The order of the low levels of He₂H³⁺ (isosceles triangle with apex angle 30°, R = 1.25 bohr)

Two electrons move in the continuum around fixed nuclei: He(1) and He(2) are each a distance R from H, at an angle of 30°, where R = 1.25. In atomic units Ĥ = h₁ + h₂ + 1/r₁₂, with h = −∇²/2 − 2/r_He(1) − 1/r_H − 2/r_He(2). Energies omit the nuclear repulsion, 4/0.647 + 2·2/1.25 ≈ 9.382. The point group is C2v, with He(1) at (0, 0.32, −0.24), H at (0, 0, 0.97) and He(2) at (0, −0.32, −0.24). Levels are numbered 1¹A₁, 2¹A₁, … in each sector. How much of their order can be proved?

Bounds are rounded outwards (lower ones down, upper ones up). Gaps come from the printed numbers.

The states of h below −0.6 are counted by the eigenvalues above 1 of its Birman–Schwinger kernel. Expanding that in 1950 Sturmians, with a bound on the rest, shows that eigenvalue number 31 is at most 0.932, so there are only 30: 13×a₁ + 7×b₂ + 7×b₁ + 3×a₂. Gaussian orbitals |i⟩ approximate those, and 3×b₂ + 4×a₁ + 2×b₁ + a₂ more allow for correlation. Bounds on their residuals prove h ≥ Σ eᵢ|i⟩⟨i| − 0.6(1 − P), where P projects on all 40. These are the main ones used below, with their radius about the centre of charge, their mean inverse distance from each kind of centre (which shows where they sit) and their e:

orbital | √⟨r²⟩ | ⟨1/r_He(1)⟩ | ⟨1/r_H⟩ | e
1a₁ | 0.669 | 2.13 | 0.86 | −6.132
1b₂ | 1.10 | 1.40 | 0.73 | −3.108
2a₁ | 1.25 | 0.93 | 1.44 | −2.995
1b₁ | 1.38 | 0.91 | 0.69 | −2.499
3a₁ | 1.9 | 0.79 | 0.52 | −2.128
4a₁ | 2.1 | 0.60 | 0.69 | −1.484
2b₂ | 2.3 | 0.60 | 0.59 | −1.468
2b₁ | 2.3 | 0.52 | 0.56 | −1.368
3b₂ | 2.7 | 0.54 | 0.41 | −1.332
6a₁ | 2.7 | 0.48 | 0.52 | −1.316

Without repulsion a configuration has its bare energy, the sum of its e. A state with an electron outside P is only known to lie above −6.132 − 0.6 = −6.732, a ceiling on every bound from these orbitals. Bazley's projection restores part of the repulsion: by Cauchy–Schwarz, 1/r₁₂ is at least the operator that is (Q r₁₂ Q)⁻¹ on a set Q of configurations and 0 elsewhere, so that replacement lowers every level. Here Q holds all 1600 products, and the true Ĥ in the same space gives upper bounds (38 s). Each gap is relative to the level's distance below the one-electron ion at −6.129.

level | leading configuration (uncertified) | its bare energy | lower | upper | gap
1¹A₁ | (1a₁)² 98% | −6.132 − 6.132 = −12.264 | −10.847 | −10.749 | 2.1%
1³B₂ | 1a₁ 1b₂ 98% | −6.132 − 3.108 = −9.240 | −8.379 | −8.359 | 0.90%
1³A₁ | 1a₁ 2a₁ 98% | −6.132 − 2.995 = −9.127 | −8.376 | −8.360 | 0.72%
2¹A₁ | 1a₁ 2a₁ 95% | −6.132 − 2.995 = −9.127 | −8.239 | −8.192 | 2.3%
1¹B₂ | 1a₁ 1b₂ 91% | −6.132 − 3.108 = −9.240 | −8.103 | −8.036 | 3.5%
1³B₁ | 1a₁ 1b₁ 97% | −6.132 − 2.499 = −8.631 | −7.885 | −7.869 | 0.92%
1¹B₁ | 1a₁ 1b₁ 93% | −6.132 − 2.499 = −8.631 | −7.785 | −7.747 | 2.3%
2³A₁ | 1a₁ 3a₁ 96% | −6.132 − 2.128 = −8.260 | −7.652 | −7.639 | 0.86%
3¹A₁ | 1a₁ 3a₁ 91% | −6.132 − 2.128 = −8.260 | −7.574 | −7.538 | 2.6%
2³B₂ | 1a₁ 2b₂ 88% | −6.132 − 1.468 = −7.600 | −7.121 | −7.104 | 1.7%
3³A₁ | 1a₁ 4a₁ 91% | −6.132 − 1.484 = −7.616 | −7.100 | −7.078 | 2.3%
4¹A₁ | 1a₁ 4a₁ 83% | −6.132 − 1.484 = −7.616 | −7.093 | −7.068 | 2.7%
2¹B₂ | 1a₁ 2b₂ 83% | −6.132 − 1.468 = −7.600 | −7.086 | −7.057 | 3.1%
4³A₁ | 1a₁ 6a₁ 50% | −6.132 − 1.316 = −7.448 | −7.060 | −7.046 | 1.5%
2³B₁ | 1a₁ 2b₁ 92% | −6.132 − 1.368 = −7.500 | −7.035 | −7.018 | 1.9%
5¹A₁ | 1a₁ 6a₁ 40% | −6.132 − 1.316 = −7.448 | −7.034 | −7.006 | 3.2%
2¹B₁ | 1a₁ 2b₁ 90% | −6.132 − 1.368 = −7.500 | −7.029 | −7.009 | 2.3%
3³B₂ | 1a₁ 3b₂ 88% | −6.132 − 1.332 = −7.464 | −7.020 | −7.005 | 1.7%

The same calculation puts every other level at −7.001 or above, so exactly 9·1 + 9·3 = 36 states lie lower, counting each level's spin and spatial degeneracy. The proved order is 1¹A₁ < {1³B₂, 1³A₁} < 2¹A₁ < 1¹B₂ < 1³B₁ < 1¹B₁ < 2³A₁ < 3¹A₁ < 2³B₂ < {3³A₁, 4¹A₁, 2¹B₂, 4³A₁} < {2³B₁, 5¹A₁, 2¹B₁, 3³B₂}, with chains of overlapping enclosures in braces. Within braces, 3³A₁ and 4¹A₁ lie below 4³A₁. Repulsion puts 2¹A₁ below 1¹B₂, although 1a₁ 2a₁ starts 0.113 above 1a₁ 1b₂.

Separate Temple–Lehmann bounds with correlated Gaussians narrow 1¹A₁ to [−10.75625604, −10.75625085], 1³B₂ to [−8.3613361, −8.3612844], 1³A₁ to [−8.3622747, −8.3621782], 2¹A₁ to [−8.19891, −8.19878] and 3¹A₁ to [−7.54449, −7.54420]. That sharpens the order to 1¹A₁ < 1³A₁ < 1³B₂ < 2¹A₁ < 1¹B₂ < 1³B₁ < 1¹B₁ < 2³A₁ < 3¹A₁ < 2³B₂ < {3³A₁, 4¹A₁, 2¹B₂, 4³A₁} < {2³B₁, 5¹A₁, 2¹B₁, 3³B₂}. Within braces, 3³A₁ and 4¹A₁ lie below 4³A₁.

Where one configuration makes up at least half of both a triplet and a singlet of the same symmetry, the best of these enclosures test Hund's rule. The means are those of the pure configuration in each spin:

configuration | levels | ⟨r₁₂⟩ | ⟨1/r₁₂⟩ | singlet − triplet | lower level
1a₁ 1b₂ | 1³B₂, 1¹B₂ | 1.29, 1.01 | 0.913, 1.36 | [0.2582844, 0.3253361] | triplet
1a₁ 2a₁ | 1³A₁, 2¹A₁ | 1.46, 1.30 | 0.793, 1.01 | [0.1632682, 0.1634947] | triplet
1a₁ 1b₁ | 1³B₁, 1¹B₁ | 1.48, 1.32 | 0.799, 0.987 | [0.084, 0.138] | triplet
1a₁ 3a₁ | 2³A₁, 3¹A₁ | 1.80, 1.75 | 0.649, 0.796 | [0.09451, 0.10780] | triplet
1a₁ 2b₂ | 2³B₂, 2¹B₂ | 2.29, 2.27 | 0.532, 0.589 | [0.018, 0.064] | triplet
1a₁ 4a₁ | 3³A₁, 4¹A₁ | 2.06, 2.04 | 0.578, 0.611 | [−0.015, 0.032] | undecided
1a₁ 2b₁ | 2³B₁, 2¹B₁ | 2.28, 2.28 | 0.517, 0.534 | [−0.011, 0.026] | undecided